Spin-3/2 Ising model on the ABC-stacked triangular lattice, with J₁, J₂, J₃ and D

The infinite ABC-stacked triangular lattice consists of the integer points (x, y, z) with x − y ≡ z mod 3, with metric R² = x² + xy + y² + 4z². Each site has a doubled spin S = ±1 or ±3, and H = Σ J SᵢSⱼ + Σ D Sᵢ², counting each pair once, with couplings labelled by symmetry class.

class | R² | example | pairs per site
1 | 3 | (0,0,0) to (1,1,0) | 3
2 | 5 | (0,0,0) to (1,0,1) | 3
3 | 8 | (0,0,0) to (0,2,1) | 3

Bound the ground-state energy per site, E₀, for (J₁, J₂, J₃, D) = (10, 11, 6, 39), (3, −3, −1, 2), (8, −5, −2, 13) and (6, 1, 1, 7).

With spatial averages Q = ⟨S²⟩ and C = ⟨SᵢSⱼ⟩, the energy per site is E = 3J₁C₁ + 3J₂C₂ + 3J₃C₃ + DQ. An inequality that holds in every state of a small cluster can be averaged over all the cluster's symmetry images. That makes it a linear constraint on these moments in any configuration, periodic or not. Below, a, b, c, … are the values on a cluster's sites, in order, and brackets give the classes of their pairs. Each step adds a constraint that the last optimum violates, and minimizes E again. The steps were picked from a wider search, with the final certificate known.

For (10, 11, 6, 39), E = 39Q + 30C₁ + 33C₂ + 18C₃. Term by term, E ≥ −690 at the moments (Q, C₁, C₂, C₃) = (1, −9, −9, −9).
On the pair a (0,0,0), b (1,0,1) [in class 2], ⟨(a+b)²⟩ = 2Q + 2C₂, so L₁ = Q + C₂ ≥ 0. It was −8 at the last optimum; now linear programming gives E ≥ −426 at (1, −9, −1, −9).
On (0,0,0), (0,2,1) [in class 3], ⟨(a+b)²⟩ = 2Q + 2C₃, so L₂ = Q + C₃ ≥ 0. It was −8; now E ≥ −378 at (9, −9, −9, −9).
On the right triangle a (0,0,0), b (1,1,0), c (0,2,1) [ab in class 1; bc in 2; ac in 3], ⟨(a+b+c)²⟩ = 3Q + 2C₁ + 2C₂ + 2C₃ ≥ 1, as the sum is odd, so L₃ = −1 + 3Q + 2C₁ + 2C₂ + 2C₃ ≥ 0. It was −28; now E ≥ −126 at (9, −9, −9, 5).
On (0,0,0), (1,1,0), (1,0,1) [ab in 1; ac, bc in 2], (a+b+c)² ≥ 1 gives L₄ = −1 + 3Q + 2C₁ + 4C₂ ≥ 0. It was −28; now E ≥ −27 at (1, −9, 4, 4).
On (2,−1,0), (0,0,0), (1,1,0) [all pairs in class 1], (a+b+c)² ≥ 1 gives L₅ = −1 + 3Q + 6C₁ ≥ 0. It was −52; now E ≥ 0 at (9, −13/3, −13/3, −13/3).
On the sites of L₅, ab + ac + bc ≥ −9 in all 4³ states, so L₆ = 3 + C₁ ≥ 0. It was −4/3; now E ≥ 4 at (19/3, −3, −3, −3).
On a (0,0,0), b (1,1,0), c (−1,2,0), d (1,0,1), e (0,2,1) [ab, ac, bc, de in 1; ad, bd, be, ce in 2; ae, cd in 3], ⟨(a+b+c+d+e)²⟩ = 5Q + 8C₁ + 8C₂ + 4C₃ ≥ 1, so L₇ = −1 + 5Q + 8C₁ + 8C₂ + 4C₃ ≥ 0. It was −88/3; now E ≥ 18 at (1, 1, −1, −1).
The certificate is E − 18 = 3L₁ + 3L₂ + (15/4)L₇ + (57/4)(−1 + Q), in which no term is negative. From above, a search of periodic cells suggests S = −1 where z ≡ 0 mod 2; otherwise S = +1 (2-site cell). Per cell SᵢSⱼ sums to 6 over 6, −6 over 6 and −6 over 6 pairs, which matches the optimum, so E₀ = 18.
Relative to the ordering energy (a uniformly random configuration’s energy minus this one’s), 195 − 18 = 177, the gap went 400%, 251%, 224%, 81%, 25%, 10%, 7.9%, 0, and dropping one constraint reopens it to 7.9% (L₇). Dropping just L₁ or L₂ costs nothing. For general couplings the multipliers are 3J₂ − 3J₁ on L₁, (6J₃ − 3J₁)/2 on L₂, 3J₁/8 on L₇ and (21J₁ − 24J₂ − 24J₃ + 8D)/8 on (−1 + Q). Varying D alone, the proof holds for D ≥ 99/4.

For (3, −3, −1, 2), E = 2Q + 9C₁ − 9C₂ − 3C₃. With L₁ to L₇, E ≥ −367/3 at (19/3, −3, 9, 9).
On the sites of L₄, (a+b−c)² ≥ 1 gives L₈ = −1 + 3Q + 2C₁ − 4C₂ ≥ 0. It was −24; now E ≥ −81 at (9, −3, 5, 9).
On the sites of L₃, (a+b−c)² ≥ 1 gives L₉ = −1 + 3Q + 2C₁ − 2C₂ − 2C₃ ≥ 0. It was −8; now E ≥ −69 at (9, −3, 5, 5).
On the tetrahedron a (2,−1,0), b (0,0,0), c (1,1,0), d (1,0,1) [ab, ac, bc in 1; ad, bd, cd in 2], ⟨(a+b+c−d)²⟩ = 4Q + 6C₁ − 6C₂, so L₁₀ = 2Q + 3C₁ − 3C₂ ≥ 0. It was −6; now E ≥ −57 at (9, −3, 3, 7).
On the octahedron a (0,0,0), b (1,1,0), c (−1,2,0), d (1,0,1), e (−1,1,1), f (0,2,1) [ab, ac, bc, de, df, ef in 1; ad, ae, bd, bf, ce, cf in 2; af, be, cd in 3], ⟨(d+e+f−a−b−c)²⟩ = 6Q + 12C₁ − 12C₂ − 6C₃, so L₁₁ = Q + 2C₁ − 2C₂ − C₃ ≥ 0. It was −10; now E ≥ −27 at (9, −3, 3, −3).
The certificate is E + 27 = L₁₀ + 3L₁₁ + 3(9 − Q). Take S = −3 where y ≡ 0, 1 mod 4; otherwise S = +3 (4-site cell). Per cell SᵢSⱼ sums to −36 over 12, 36 over 12 and −36 over 12 pairs, which matches the optimum, so E₀ = −27.
Relative to the ordering energy, 10 + 27 = 37, the gap went 258%, 146%, 114%, 81%, 0, and dropping one constraint reopens it to 16% (L₁₀) or 81% (L₁₁). The simpler choice of S = −3 where y ≡ 0 mod 3; S = +3 for 2; otherwise S = −1 (3-site cell) has moments (19/3, −3, 1/9, 1/9), so the certificate's nonzero terms are L₁₀ = 10/3 and 9 − Q = 8/3, and it lies 10/3 + 3·(8/3) = 34/3 above the lower bound.

For (8, −5, −2, 13), E = 13Q + 24C₁ − 15C₂ − 6C₃. With L₁ to L₁₁, E ≥ 2 at (1, −1/3, 1/3, −1/3).
The certificate is E − 2 = (3/2)L₅ + L₁₀ + 6L₁₁ + (1/2)(−1 + Q). Take S = −1 where y ≡ 0, 1 mod 4; otherwise S = +1 (4-site cell). Per cell SᵢSⱼ sums to −4 over 12, 4 over 12 and −4 over 12 pairs, which matches the optimum, so E₀ = 2.
Relative to the ordering energy, 65 − 2 = 63, dropping one constraint reopens the gap to 2.8% (L₅), 4.2% (L₁₀) or 70% (L₁₁). As C₂ = 1/3 + (1/6)L₅ − (1/3)L₁₀ + (1/6)(−1 + Q), any configuration within ε of E₀ has 1/3 − (1/3)ε ≤ C₂ ≤ 1/3 + (1/3)ε.

For (6, 1, 1, 7), E = 7Q + 18C₁ + 3C₂ + 3C₃. With L₁ to L₁₁, E ≥ −55/3 at (19/3, −3, 11/9, −37/9).
On the sites of L₁₁, ⟨(a+b+c+d+e+f)²⟩ = 6Q + 12C₁ + 12C₂ + 6C₃, so L₁₂ = Q + 2C₁ + 2C₂ + C₃ ≥ 0. It was −4/3; now E ≥ −43/3 at (19/3, −3, 11/9, −25/9).
On a (1,−2,0), b (2,−1,0), c (0,0,0), d (3,0,0), e (1,1,0), f (−1,2,0), g (1,0,1), add these lines, whose means follow the arrows:
  9(b² + c² + e²) + 3(a² + d² + f²) + g² → 37Q
  18(bc + be + ce) + 12(ab + ac + bd + cf + de + ef) → 126C₁
  4(ag + dg + fg) → 12C₃
Over 4⁷ states the least sum is −153, so L₁₃ = 153 + 37Q + 126C₁ + 12C₃ ≥ 0. It was −24; now E ≥ −37/3 at (83/15, −13/5, 49/45, −113/45).
On a (2,−1,0), b (0,0,0), c (−2,1,0), d (1,1,0), e (−1,2,0), f (0,3,0), g (1,0,1), k (−1,1,1), l (0,2,1), add:
  10(b² + d² + e²) + 3(a² + c² + f²) + 2(g² + k² + l²) → 45Q
  16(bd + be + de) + 8(ab + ad + bc + ce + df + ef) + 4(gk + gl + kl) → 108C₁
  −4(ag + ck + fl) → −12C₂
  4(bl + dk + eg) → 12C₃
Over 4⁹ states the least sum is −63, so L₁₄ = 21 + 15Q + 36C₁ − 4C₂ + 4C₃ ≥ 0. It was −4; now E ≥ −71/6 at (89/15, −14/5, 59/90, −74/45).
The certificate is E + 71/6 = (17/48)L₅ + (7/4)L₁₂ + (1/16)L₁₃ + (1/8)L₁₄. Take S = −1 where 2x + z ≡ 0 mod 6; S = +1 for 3; S = −3 for 1, 4; otherwise S = +3 (6-site cell). Per cell SᵢSⱼ sums to −54 over 18, −2 over 18 and −2 over 18 pairs, and the moments are (19/3, −3, −1/9, −1/9), so −71/6 ≤ E₀ ≤ −31/3. The gap, (1/16)·8 + (1/8)·8 = 3/2, comes from L₁₃ = 8 and L₁₄ = 8. The search did not close it.
Relative to the ordering energy, 35 + 31/3 = 136/3, the gap went 18%, 8.8%, 4.4%, 3.3%, and dropping one constraint widens it to 4.1% (L₅), 7.8% (L₁₂), 4.4% (L₁₃) or 4.4% (L₁₄). The simpler choice of S = −3 where x + z ≡ 0 mod 2; otherwise S = +3 (2-site cell) has moments (9, −3, 3, −9), so the certificate's nonzero term is L₅ = 8, and it lies (17/48)·8 = 17/6 above the lower bound.

The searches whose results were kept took 0.9 s.